⁸⁵Zr in the p1/2–g9/2 shell model with a surface delta force

⁸⁵Zr is modelled as two protons and seven neutrons outside an inert ⁷⁶Sr core, in the finite basis of the orbits 1p1/2 and 0g9/2 at ε = 0 and 0.9 MeV. They interact only through the surface delta force −4πA δ(Ω₁₂), with all radial integrals set to 1 and A = 0.25 MeV for pairs of isospin 0 and 0.2 MeV for isospin 1. Bound the ground-state energy E, the lowest of 3,433 levels.

Bounds are rounded outwards (lower ones down, upper ones up). Gaps come from the printed numbers.

Diagonal elements of the interaction V, in MeV:
p1/2–p1/2, J = 0, 1: −0.20, −0.25
p1/2–g9/2, J = 4, 5: −0.50, −0.27 (T = 0) and 0, −0.18 (T = 1)
g9/2–g9/2, J = 0…9: −1.00, −0.64, −0.24, −0.28, −0.13, −0.23, −0.07, −0.25, −0.04, −0.45
Between J = 0 pairs in p1/2, g9/2, V ≈ [−0.20, −0.45; −0.45, −1.00].

Average over all determinants of protons (p1/2)², neutrons (p1/2)² (g9/2)⁵. Pair counts times means of the unrounded V, isospin 0 then 1, are 3·(−0.250) + 3·(−0.200) for p1/2–p1/2, 5·(−0.375) + 15·(−0.100) for p1/2–g9/2 and 10·(−0.111) for g9/2–g9/2. With Σε = 4.5, this centroid gives E ≤ −1.33.

H is the sum over 36 pairs of V + (ε₁ + ε₂)/8, whose lowest eigenvalues, with their (J, T), are at least −1.020 (0⁺, 1), −0.639 (1⁺, 0), −0.388 (4⁻, 0) and −0.229 (9⁺, 0). So E ≥ 36·(−1.020) ≥ −36.72. By Sasaki's bound one pair state holds at most (9 − 1)/2 = 4 pairs, so filling the multiplets gives E ≥ 12·(−1.020) + 12·(−0.639) + 12·(−0.388) ≥ −24.57.

Minimizing ⟨H⟩ over two-body density matrices that obey necessary conditions gives a lower bound. Coupled to good angular momentum, the matrix has 18 entries, with ⟨T²⟩ ≥ 35/4. D, Q and G require ⟨O†O⟩ ≥ 0 for O = aa, a†a† and a†a, and T1 and T2 require ⟨O†O + OO†⟩ ≥ 0 for a†a†a† and a†a†a, in blocks labelled by the rank, parity and isospin of O. Where a row's optimum clearly violates a block not yet imposed, one is named. The last row gives up isospin averaging, to fix exactly Z = 2 valence protons.
conditions | blocks, largest size | E ≥ | gap | violated eigenvalue | time
D | 14, 2 | −36.69 | 2519% | G(1⁺, 0): −3.6 | 10 ms
DQ | 28, 2 | −36.69 | 2519% | G(1⁺, 0): −3.5 | 30 ms
DG | 38, 2 | −4.27 | 118% | Q(1⁺, 0): −0.16 | 40 ms
DQG | 52, 2 | −4.09 | 104% | T2(3/2⁻, 1/2): −0.12 | 50 ms
+T1 | 93, 5 | −4.09 | 104% | T2(3/2⁻, 1/2): −0.12 | 0.1 s
+T2 | 140, 16 | −3.54 | 64% | – | 0.2 s
+sharp Z | 156, 32 | −3.26 | 43% | – | 0.5 s
From above, Hartree–Fock (0.2 s) gives −1.63 and diagonalization in the better parity sector (1,680 states, 0.1 s) gives −2.68. So −3.26 ≤ E ≤ −2.68 MeV, with the lower bound from the +sharp Z row, whose own certificate isn't printed. Gaps to that upper bound are shares of 1.35 MeV, the trial state's gain below the centroid.

In the trial state, the DQG certificate's squares make up its gap of 1.41 MeV (G 88%, D 7%, Q 5%). Of its 24 G blocks, these matter most. Listed, from unrounded values, are the lowest eigenvalue at the DQ optimum, the MeV lost if the block is dropped, its squares' value in the trial state, and the main transitions in its leading square.
block | eigenvalue | loss | value | transitions
(1⁺, 0) | −3.50 | 1.4 | 0.12 | 96% g9/2→g9/2
(5⁻, 0) | −2.92 | 0.86 | 0.23 | 72% g9/2→p1/2, 28% p1/2→g9/2
(3⁺, 0) | −2.45 | 0.75 | 0.08 | 100% g9/2→g9/2
(1⁺, 1) | −0.83 | 0.48 | 0.47 | 67% g9/2→g9/2, 33% p1/2→p1/2
(5⁺, 0) | −2.45 | 0.13 | 0.22 | 100% g9/2→g9/2
(4⁻, 0) | −2.92 | 0.099 | 0.04 | 87% g9/2→p1/2, 13% p1/2→g9/2
(9⁺, 0) | −2.45 | 0.038 | 0.05 | 100% g9/2→g9/2
(7⁺, 0) | −2.45 | 0.0051 | 0.01 | 100% g9/2→g9/2

The orbits' occupations (uncertified), and the number of pairs in the fullest J = 0 isotriplet, with I the total spin:
optimum | p1/2 | g9/2 | pairs | ⟨I²⟩
DQ | 2.00 | 7.00 | 36.00 | −1223.3
DQG | 2.58 | 6.42 | 3.12 | 1.6
+T1 | 2.58 | 6.42 | 3.13 | 1.1
+T2 | 3.26 | 5.74 | 2.94 | 1.2
Hartree–Fock | 4.00 | 5.00 | 3.00 | 22.8
diagonalization | 3.44 | 5.56 | 2.78 | 24.8

Neighbouring nuclei, with the same H, have these two lower bounds and upper bound:
nucleus | DQG | +T2, proton number fixed exactly | E ≤
⁸³Zr | −3.47 | −2.82 | −2.24
⁸⁴Zr | −3.79 | −3.05 | −3.02
⁸⁵Zr | −4.09 | −3.26 | −2.68
⁸⁶Zr | −4.39 | −3.47 | −3.45
⁸⁷Zr | −4.69 | −3.68 | −3.11
Removing a neutron from ⁸⁵Zr changes E by −0.37 to 0.24 MeV. E(⁸⁴Zr) + E(⁸⁶Zr) − 2E(⁸⁵Zr) is between −1.16 and 0.05, which leaves its sign open.